Temple's bound by hand for the lowest Pᵉ level of charges −3, −1, +6 with masses 1, 1, ∞

Particles 1, 2 and 3 have charges −3, −1, +6 and masses 1, 1, ∞, and move in continuous space. With ħ = 1,
H = p₁²/2 + p₂²/2 − 18/r₁ − 6/r₂ + 3/r₁₂,
where r₁ and r₂ are measured from particle 3.
The Pᵉ sector has L = 1 and even parity. It has no s orbitals, so its continuum starts at E∞ = −40.5, the 2p energy of the pair (1, 3). Enclose its lowest level E₁ with a single exponential, relative to the binding energy B = E∞ − E₁.

Bounds are rounded outwards (lower ones down, upper ones up). Gaps and the final percentages come from the printed numbers.

The next level. Removing the positive term 3/r₁₂ lowers the first levels to −45 (2p2p), −42.5 (2p3p), −41.625 (2p4p) and −41.22 (2p5p). On 2p2p, 2p3p and 2p4p, r₁₂ has the matrix D ≈ [0.8857, −0.2828, −0.1167; −0.2828, 2.107, −0.6199; −0.1167, −0.6199, 3.847], and by Cauchy–Schwarz 1/r₁₂ is at least the operator that is D⁻¹ on them and 0 elsewhere (Bazley's projection). Adding 3D⁻¹ to their energies gives [−41.41508, 0.53870, 0.19556; 0.53870, −40.92436, 0.27024; 0.19556, 0.27024, −40.79569], with eigenvalues −41.7620, −41.0369 and −40.3362. 2p5p and the higher states stay put, so, rounding down, E₂ ≥ −41.22. With no level in between, (H − E₁)(H + 41.22) ≥ 0, which is Temple's E₁ ≥ ⟨H⟩ − σ²/(−41.22 − ⟨H⟩) for a state with ⟨H⟩ < −41.22 and variance σ².

An uncorrelated function. Take φ = A exp(−9r₁ − r₂), with wⱼ = xⱼ + iyⱼ, A = w₁z₂ − z₁w₂ and θᵢ the angle at particle i:
Hφ/φ = −41 − 4/r₂ + 3/r₁₂.
Here ⟨1/r₂⟩ = 0.5 and ⟨1/r₁₂⟩ = 0.494145, so ⟨H⟩ ≈ −41.00000 − 2.00000 + 1.48244 = −41.51756, which rounds up to −41.517. Also ⟨1/r₁₂²⟩ ≈ 0.32252, ⟨1/r₂²⟩ = 1/3 and ⟨1/(r₂r₁₂)⟩ = 0.324225. The covariances of 1/r₂ and 1/r₁₂ are
[0.08333, 0.07715; 0.07715, 0.07834].
Weighted by the coefficients in Hφ/φ, the diagonal gives 1.33328 + 0.70506 and the cross terms −1.85160, so σ² ≈ 0.1867. Subtracting 0.1867/0.297 gives −42.146 ≤ E₁ ≤ −41.517.

A correlated function. Take φ = A exp(−9r₁ − 1.2r₂ + 0.05r₁₂):
Hφ/φ = −41.2225 − 3.6/r₂ + 2.8/r₁₂ + 0.45 cos θ₁ + 0.06 cos θ₂.
Here ⟨1/r₂⟩ ≈ 0.57538, ⟨1/r₁₂⟩ ≈ 0.56583, ⟨cos θ₁⟩ ≈ 0.13130 and ⟨cos θ₂⟩ ≈ 0.98472, so ⟨H⟩ ≈ −41.2225 − 2.0714 + 1.5843 + 0.0591 + 0.0591 = −41.5914, which rounds up to −41.591. The covariances of 1/r₂, 1/r₁₂, cos θ₁ and cos θ₂ are
[0.11059, 0.099976, 0.022217, −0.0069963; 0.099976, 0.10149, −8.7154e-4, −0.0065366; 0.022217, −8.7154e-4, 0.19723, −0.0014526; −0.0069963, −0.0065366, −0.0014526, 0.0011480].
Weighted by the coefficients in Hφ/φ, the diagonal gives 1.4332 + 0.7957 + 0.0399 + 0.000004 and the cross terms −2.0889, so σ² ≈ 0.1799. Subtracting 0.1799/0.371 gives −42.076 ≤ E₁ ≤ −41.591.

For scale, a separate calculation with 91 Hylleraas terms gives −41.6984 ≤ E₁ ≤ −41.6968, whose upper end gives B ≈ 1.20. These are several choices of exp(−αr₁ − βr₂ + γr₁₂), some tuned on a coarse grid:
choice | α, β, γ | E₁ ≤ | σ² | E₁ ≥ | gap/B
hydrogenic | 9, 3, 0 | −40.873 | 4.74 | none, as ⟨H⟩ > −41.22 | –
tuned for ⟨H⟩ at γ = 0 | 9, 1.6, 0 | −41.687 | 0.309 | −42.349 | 0.55
tuned for Temple at γ = 0 | 9, 1, 0 | −41.517 | 0.1867 | −42.146 | 0.52
tuned for ⟨H⟩ | 9, 1.8, 0.1 | −41.688 | 0.230 | −42.180 | 0.41
tuned for Temple | 9, 1.2, 0.05 | −41.591 | 0.1799 | −42.076 | 0.40
exact cusps | 9, 3, 0.75 | −41.2989 | 8.02 | −143 | 85

One more term, ψ = (1 + t f) A exp(−9r₁ − 1.2r₂ + 0.05r₁₂), with t chosen for the lower bound:
f | t | E₁ ≤ | σ² | E₁ ≥ | gap/B
r₁₂² | −0.0044 | −41.599 | 0.172 | −42.053 | 0.38
r₁r₂ cos θ₃ | 0.01 | −41.5915 | 0.16995 | −42.049 | 0.38
The table leaves out f = r₁₂, (r₁ − r₂)², r₁r₂, r₁, r₂, r₂² and (r₁₂ − r₂), each of which removes under 3% of the lower bound's error. For f = r₁r₂ cos θ₃, in Lehmann's form, E₁ ≥ −41.22 + ‖(H + 41.22)ψ‖²/⟨ψ|H + 41.22|ψ⟩ ≈ −41.22 − (0.3178 − 1.914t + 93.09t²)/(0.3714 + 0.04741t − 2.859t²), which at t = 0.01 is at least −42.049.

Measured from −41.6968, that function's upper bound is 8.8% of B higher and its lower bound 29% lower, against 280% without repulsion. Bazley's small matrix itself gives E₁ ≥ −41.763, which is 5.5% lower, and so beats every Temple bound from these one- and two-term functions.